Is there a complete gap above band 6 of a body-centred cubic lattice with space group I4₁32?

An atom in the infinite continuum has H = −∇² + V with

V = 1.5 [sin(x + y) + sin(x − y) + cyclic] + 4 (sin 2x cos y sin z + cyclic).

Lengths are in units of a/2π and energies of (2πħ/a)²/2m, for a cube of side a. Reciprocal vectors G = (h, j, l) have integer entries with h + j + l even, and |G|² = h² + j² + l². Bound Δ = min E₇(k) − max E₆(k), over the whole Brillouin zone of the primitive cell. “+ cyclic” adds the two images, under x → y → z → x, of all the terms before it in its sum.

Bounds are rounded outwards (lower ones down, upper ones up), and squared distances are rounded up. Percentages and bounds on Δ come from the printed numbers, unless marked “before rounding” or “by slope”.

Term by term V ≥ −(1.5×6 + 4×3) = −21, and subdividing the cell proves V ≥ v = −4.57. Treated as separate oscillators (uncertified), the wells give no gap above band 6, to the digits shown.

well at (in units of π) | per primitive cell | V | curvatures κ | quanta √(2κ) | lowest level
(0, 1/2, 0.84) | 12 | −4.56 | 1.95, 6.05, 14.9 | 1.97, 3.48, 5.46 | 0.90

Symmetry and time reversal leave 1/48 of the zone, a tetrahedron with corners Γ = (0, 0, 0), N = (1/2, 1/2, 0), P = (1/2, 1/2, 1/2) and H = (1, 0, 0), where |k|² ≤ 1. Plane waves up to a cutoff give upper bounds. On the rest H(k) ≥ d(G) = (|G| − |k|max)² − 4.57. If every d exceeds 1.2, subtracting Σ V|G⟩⟨G|V/(d − 1.2) over them (Schur) gives a lower matrix, whose levels below 1.2 are lower bounds at every k. Where a coarse search puts the edges, the two matrices give:

G² up to | waves | least d | E₆ at P | E₇ at Γ
4 | 19 | (√6 − 1.00)² − 4.57 ≈ −2.5 | ≤ 1.367, no lower bound | ≤ 1.001, no lower bound
10 | 79 | (√12 − 1.00)² − 4.57 ≈ 1.5 | [−4.592, 0.429] | [−5.597, 0.225]
16 | 141 | (√18 − 1.00)² − 4.57 ≈ 5.9 | [0.198, 0.337] | [0.094, 0.156]
26 | 321 | (√30 − 1.00)² − 4.57 ≈ 15.5 | [0.2788, 0.2814] | [0.13614, 0.13709]
34 | 429 | (√36 − 1.00)² − 4.57 ≈ 20.4 | [0.27964, 0.28043] | [0.13650, 0.13677]

With 429 waves, the symmetry points and corners show that Δ ≤ 0.137 − 0.279 = −0.142:

k | levels for V = 0 | lower bands, roughly | E₆ | E₇
Γ | 0, 2 (×12) | −1.63, −0.16, −0.16, −0.08, −0.08 | [−0.080, −0.079] | [0.136, 0.137]
N | 1/2 (×2), 3/2 (×4), 5/2 (×4) | −1.35, −1.04, −0.49, −0.30, −0.12 | [−0.010, −0.008] | [0.686, 0.687]
P | 3/4 (×4), 11/4 (×12) | −1.18, −1.18, −0.61, −0.61, 0.28 | [0.279, 0.281] | [0.908, 0.909]
H | 1 (×6), 3 (×8) | −0.99, −0.99, −0.99, −0.30, −0.30 | [−0.301, −0.300] | [1.105, 1.106]

In between, use that H(k) − |k|² is affine in k. Cut the domain into eight cells and freeze the six lowest states of each centre. Their top Ritz value is at least E₆ and convex in k, so the corners prove E₆ ≤ 0.499:

corners (worst 6 cells) | top Ritz value there
(1/2, 1/4, 1/4), (1/2, 1/2, 1/4), P, (3/4, 1/4, 1/4) | 0.250, 0.286, 0.499, 0.307
(1/4, 1/4, 1/4), (1/2, 1/2, 1/4), P, (1/2, 1/4, 1/4) | 0.217, 0.290, 0.472, 0.270
(1/2, 0, 0), N, (3/4, 1/4, 1/4), H | 0.240, 0.436, 0.184, 0.002
(1/2, 1/4, 1/4), N, (1/2, 1/2, 1/4), (3/4, 1/4, 1/4) | 0.271, 0.076, 0.250, 0.353
Γ, N, (1/4, 1/4, 1/4), (1/2, 0, 0) | 0.216, 0.194, 0.261, 0.346
(1/4, 1/4, 1/4), N, (1/2, 1/4, 1/4), (1/2, 0, 0) | 0.268, 0.150, 0.252, 0.310

For E₇, cut the domain afresh, and in each cell add to the lower matrix a large multiple of the projector on the centre's six lowest states. That has rank six, so the least eigenvalue μ is still at most E₇. For any point c, μ − |k − c|² is concave in k, so its least value at the corners bounds the whole cell. With rounded entries this gives E₇ ≥ 0.058:

corners (worst 6 cells) | μ there | c | squared distance to c | least difference
Γ, (1/8, 1/8, 0), (1/8, 1/8, 1/8), (1/8, 0, 0) | 0.058, 0.209, 0.224, 0.148 | Γ | 0, 0.032, 0.047, 0.016 | 0.058
(1/8, 0, 0), (1/8, 1/8, 0), (1/8, 1/8, 1/8), (1/4, 0, 0) | 0.159, 0.196, 0.194, 0.248 | (1/8, 0, 0) | 0, 0.016, 0.032, 0.016 | 0.159
(1/8, 1/8, 1/8), (1/4, 1/4, 0), (1/4, 1/4, 1/4), (1/4, 0, 0) | 0.214, 0.360, 0.385, 0.177 | (0.24, 0.01, 0.01) | 0.040, 0.058, 0.116, 0.001 | 0.174
(1/8, 1/8, 0), (1/4, 1/4, 0), (1/8, 1/8, 1/8), (1/4, 0, 0) | 0.213, 0.374, 0.196, 0.191 | (0.19, 0.06, 0.06) | 0.013, 0.044, 0.013, 0.011 | 0.180
(1/4, 0, 0), (1/4, 1/4, 0), (1/4, 1/4, 1/4), (1/2, 0, 0) | 0.230, 0.321, 0.315, 0.420 | (0.25, 0.04, 0.04) | 0.004, 0.046, 0.089, 0.066 | 0.226
(1/4, 1/4, 1/4), N, P, (1/2, 0, 0) | 0.360, 0.633, 0.660, 0.271 | (0.43, 0.07, 0.07) | 0.098, 0.195, 0.375, 0.015 | 0.256

Conversely, E₆ ≥ 0.3218 at (37/64, 27/64, 27/64), found by the bisection below, and E₇ ≤ 0.13677 at Γ, so Δ ≤ −0.18503. The slack is the distance to that, as a share of its size. Now bisect the worst cell repeatedly, each half keeping its parent's bound if that is better. Here the corner values and distances aren't rounded. For comparison, the last column uses only that √(E + 4.57) has slope at most 1 in k, with at least as many cells.

cells | max E₆ ≤ | min E₇ ≥ | Δ ≥ | slack | time | Δ ≥, by slope
1 + 1 | 0.775 | −0.140 | −0.915 | 395% | 0.98 s | −4.622
8 + 8 | 0.499 | 0.058 | −0.441 | 138% | 8.8 s | −2.439
40 + 40 | 0.336 | 0.136 | −0.200 | 8.1% | 44 s | −1.274
200 + 40 | 0.3227 | 0.1364 | −0.1863 | 0.69% | 71 s | −0.647

So −0.1863 ≤ Δ ≤ −0.18503, and the bands overlap. Before rounding, the cutoff's uncertainty in the two levels behind the upper bound makes up 81% of this interval. Discarding the cells whose bounds rule them out puts the maximum within 0.21 of (37/64, 27/64, 27/64) and the minimum within 0.028 of Γ, up to symmetry, so the overlap is indirect. The symmetry points and corners alone overestimate Δ by at least 0.136 − 0.281 + 0.185 = 0.04.

The same proof at other depths gives:

V scaled by | max E₆ | min E₇ | Δ
0.5 | [1.616, 1.617] | [1.233, 1.235] | [−0.384, −0.381]
1 | [0.3218, 0.3227] | [0.1364, 0.13677] | [−0.1863, −0.18503]
1.5 | [−1.074, −1.070] | [−1.141, −1.138] | [−0.071, −0.064]
2 | [−2.546, −2.535] | [−2.536, −2.528] | [−0.001, 0.018]